Barta and Temple with polynomials for a Coulomb-plus-quadratic potential in a box

(a) A particle in the interval 0 < x < 1, with ψ = 0 on the boundary, has H = −d²/dx² + V with V = 4x² − 1/x (ħ²/2m = 1). E₀ is its lowest energy. Enclose E₀.
(b) As in (a), with V = 12x² − 1/x.
(c) As in (a), with V = 20x² − 1/x.

Bounds are rounded outwards (lower ones down, upper ones up), the second level without V is rounded down, and energy variances are rounded up. Gaps and percentages come from the rounded numbers as printed.

(a) Writing ψ = xf(x) makes f a radial function in 3 dimensions, with ∇²f = f″ + 2f′/x and weight x².

If f > 0 inside, Barta's inequality gives E₀ ≥ inf U, where U = Hf/f.

For f = (1 − x)(1 − 2x/5) = 1 − 7x/5 + 2x²/5, Hf = 9/(5x) − 1 − 2x/5 + 4x² − 28x³/5 + 8x⁴/5, and
  x(1 − x)(5 − 2x)(U − 7) = 9 − 40x + 47x² + 6x³ − 28x⁴ + 8x⁵ = (x − 1/2)²[8x(x − 5/4)² + (36 − 57x/2)] ≥ 0
so E₀ ≥ 7.

For f = (1 − x)(1 + x/4 − x²/2) = 1 − 3x/4 − 3x²/4 + x³/2, Hf = 1/(2x) + 21/4 − 21x/4 + 7x²/2 − 3x³ − 3x⁴ + 2x⁵, and
  x(4 + x − 2x²)(U − 38/5) = 2 − 37x/5 − 28x²/5 + 156x³/5 + 4x⁴ − 8x⁵ = x(x − 3/8)²[(1 − x)(10 + 8x) + 833/40] + (89/5)(x − 1/3)² + 1/45 + 1013x/7680 ≥ 0
so E₀ ≥ 38/5 = 7.6.

Without V the second level of this sector is 4π² > 39. As for hydrogen, −(1/10)∇² − 1/x ≥ −(1/2)²/(1/10) = −5/2, which leaves 9/10 of the kinetic energy. As
  V + 1/x = 4x² ≥ 0
H's second level is E₁ ≥ 351/10 − 5/2 > 32 = ρ. If E₁ ≥ ρ, then (H − E₀)(H − ρ) ≥ 0, so a state of mean energy η < ρ and variance σ² gives Temple's bounds η − σ²/(ρ − η) ≤ E₀ ≤ η.

For f = 1 − 2x/3 − x² + 2x³/3, (H − 8)f = 1/(3x) − 4/3 − 5x/3 + 34x²/3 − 8x³ − 4x⁴ + 8x⁵/3. Averaging over the normalized measure, ⟨xⁿ⟩ = 3/(n + 3). Then
  ‖f‖² = ⟨1 − 4x/3 − 14x²/9 + 8x³/3 + x⁴/9 − 4x⁵/3 + 4x⁶/9⟩ = 1 − 1 − 14/15 + 4/3 + 1/21 − 1/2 + 4/27 = 181/1890
  (f, (H − 8)f) = ⟨1/(3x) − 14/9 − 10x/9 + 14x² − 133x³/9 − 100x⁴/9 + 188x⁵/9 − 28x⁶/9 − 16x⁷/3 + 16x⁸/9⟩ = 1/2 − 14/9 − 5/6 + 42/5 − 133/18 − 100/21 + 47/6 − 28/27 − 8/5 + 16/33 = 431/10395
  ‖(H − 8)f‖² = ⟨1/(9x²) − 8/(9x) + 2/3 + 12x − 295x²/9 − 172x³/9 + 1508x⁴/9 − 1576x⁵/9 − 320x⁶/9 + 1120x⁷/9 − 80x⁸/3 − 64x⁹/3 + 64x¹⁰/9⟩ = 1/3 − 4/3 + 2/3 + 9 − 59/3 − 86/9 + 1508/21 − 197/3 − 320/27 + 112/3 − 80/11 − 16/3 + 64/39 = 2804/27027
so η = 8 + (431/10395)/(181/1890) = 16790/1991 and σ² = (2804/27027)/(181/1890) − (862/1991)² < 0.896. Thus E₀ ≥ 16790/1991 − 0.896/(32 − 16790/1991) > 8.394.

So 8.394 ≤ E₀ ≤ 8.433, a gap of 0.39% of the kinetic energy (10.0). Numerically (uncertified) E₀ ≈ 8.4303. On the same scale the lower bounds 7.000, 7.600 and 8.394 miss it by 14%, 8.3% and 0.36%, and the upper by 0.027%.

(b) For f = (1 − x)(1 − x/2) = 1 − 3x/2 + x²/2, Hf = 2/x − 3/2 − x/2 + 12x² − 18x³ + 6x⁴, and
  x(2 − x)(U − 26/3) = 4 − 49x/3 + 26x²/3 + 24x³ − 12x⁴ = (x − 1/2)²[12x(1 − x) + 44/9] + (169/9)(x − 5/13)² ≥ 0
so E₀ ≥ 26/3 > 8.666.

As for hydrogen, −(1/10)∇² − 1/x ≥ −(1/2)²/(1/10) = −5/2, which leaves 9/10 of the kinetic energy. As
  V + 1/x = 12x² ≥ 0
H's second level is E₁ ≥ 351/10 − 5/2 > 32 = ρ.

For f = 1 − x − x²/2 + x³/2, (H − 10)f = 1/x − 6 + 9x/2 + 33x²/2 − 17x³ − 6x⁴ + 6x⁵. Averaging over the normalized measure, ⟨xⁿ⟩ = 3/(n + 3). Then
  ‖f‖² = ⟨1 − 2x + 2x³ − 3x⁴/4 − x⁵/2 + x⁶/4⟩ = 1 − 3/2 + 1 − 9/28 − 3/16 + 1/12 = 25/336
  (f, (H − 10)f) = ⟨1/x − 7 + 10x + 31x²/2 − 155x³/4 + 5x⁴ + 115x⁵/4 − 23x⁶/2 − 6x⁷ + 3x⁸⟩ = 3/2 − 7 + 15/2 + 93/10 − 155/8 + 15/7 + 345/32 − 23/6 − 9/5 + 9/11 = 251/7392
  ‖(H − 10)f‖² = ⟨1/x² − 12/x + 45 − 21x − 847x²/4 + 681x³/2 + 813x⁴/4 − 687x⁵ + 145x⁶ + 402x⁷ − 168x⁸ − 72x⁹ + 36x¹⁰⟩ = 3 − 18 + 45 − 63/4 − 2541/20 + 681/4 + 2439/28 − 2061/8 + 145/3 + 603/5 − 504/11 − 18 + 108/13 = 42641/120120
so η = 10 + (251/7392)/(25/336) = 5751/550 and σ² = (42641/120120)/(25/336) − (251/550)² < 4.57. Thus E₀ ≥ 5751/550 − 4.57/(32 − 5751/550) > 10.244.

So 10.244 ≤ E₀ ≤ 10.457, a gap of 2.1% of the kinetic energy (10.3). Numerically (uncertified) E₀ ≈ 10.4407. On the same scale the lower bounds 8.666 and 10.244 miss it by 17% and 1.9%, and the upper by 0.16%.

(c) For f = (1 − x)(1 − x/2) = 1 − 3x/2 + x²/2, Hf = 2/x − 3/2 − x/2 + 20x² − 30x³ + 10x⁴, and
  x(2 − x)(U − 99/10) = 4 − 94x/5 + 99x²/10 + 40x³ − 20x⁴ = (x − 2/5)²[x(24 − 20x) + 3/10] + 32(x − 7/20)² + 4/125 ≥ 0
so E₀ ≥ 99/10 = 9.9.

As for hydrogen, −(1/10)∇² − 1/x ≥ −(1/2)²/(1/10) = −5/2, which leaves 9/10 of the kinetic energy. As
  V + 1/x = 20x² ≥ 0
H's second level is E₁ ≥ 351/10 − 5/2 > 32 = ρ.

For f = 1 − x − x²/2 + x³/2, (H − 12)f = 1/x − 8 + 13x/2 + 51x²/2 − 26x³ − 10x⁴ + 10x⁵. Averaging over the normalized measure, ⟨xⁿ⟩ = 3/(n + 3). Then
  ‖f‖² = ⟨1 − 2x + 2x³ − 3x⁴/4 − x⁵/2 + x⁶/4⟩ = 1 − 3/2 + 1 − 9/28 − 3/16 + 1/12 = 25/336
  (f, (H − 12)f) = ⟨1/x − 9 + 14x + 47x²/2 − 235x³/4 + 13x⁴/2 + 183x⁵/4 − 18x⁶ − 10x⁷ + 5x⁸⟩ = 3/2 − 9 + 21/2 + 141/10 − 235/8 + 39/14 + 549/32 − 6 − 3 + 15/11 = 377/12320
  ‖(H − 12)f‖² = ⟨1/x² − 16/x + 77 − 53x − 1671x²/4 + 1455x³/2 + 1969x⁴/4 − 1616x⁵ + 296x⁶ + 1030x⁷ − 420x⁸ − 200x⁹ + 100x¹⁰⟩ = 3 − 24 + 77 − 159/4 − 5013/20 + 1455/4 + 5907/28 − 606 + 296/3 + 309 − 1260/11 − 50 + 300/13 = 7694/15015
so η = 12 + (377/12320)/(25/336) = 34131/2750 and σ² = (7694/15015)/(25/336) − (1131/2750)² < 6.72. Thus E₀ ≥ 34131/2750 − 6.72/(32 − 34131/2750) > 12.06.

So 12.06 ≤ E₀ ≤ 12.42, a gap of 3.4% of the kinetic energy (10.6). Numerically (uncertified) E₀ ≈ 12.324. On the same scale the lower bounds 9.90 and 12.06 miss it by 23% and 2.5%, and the upper by 0.91%.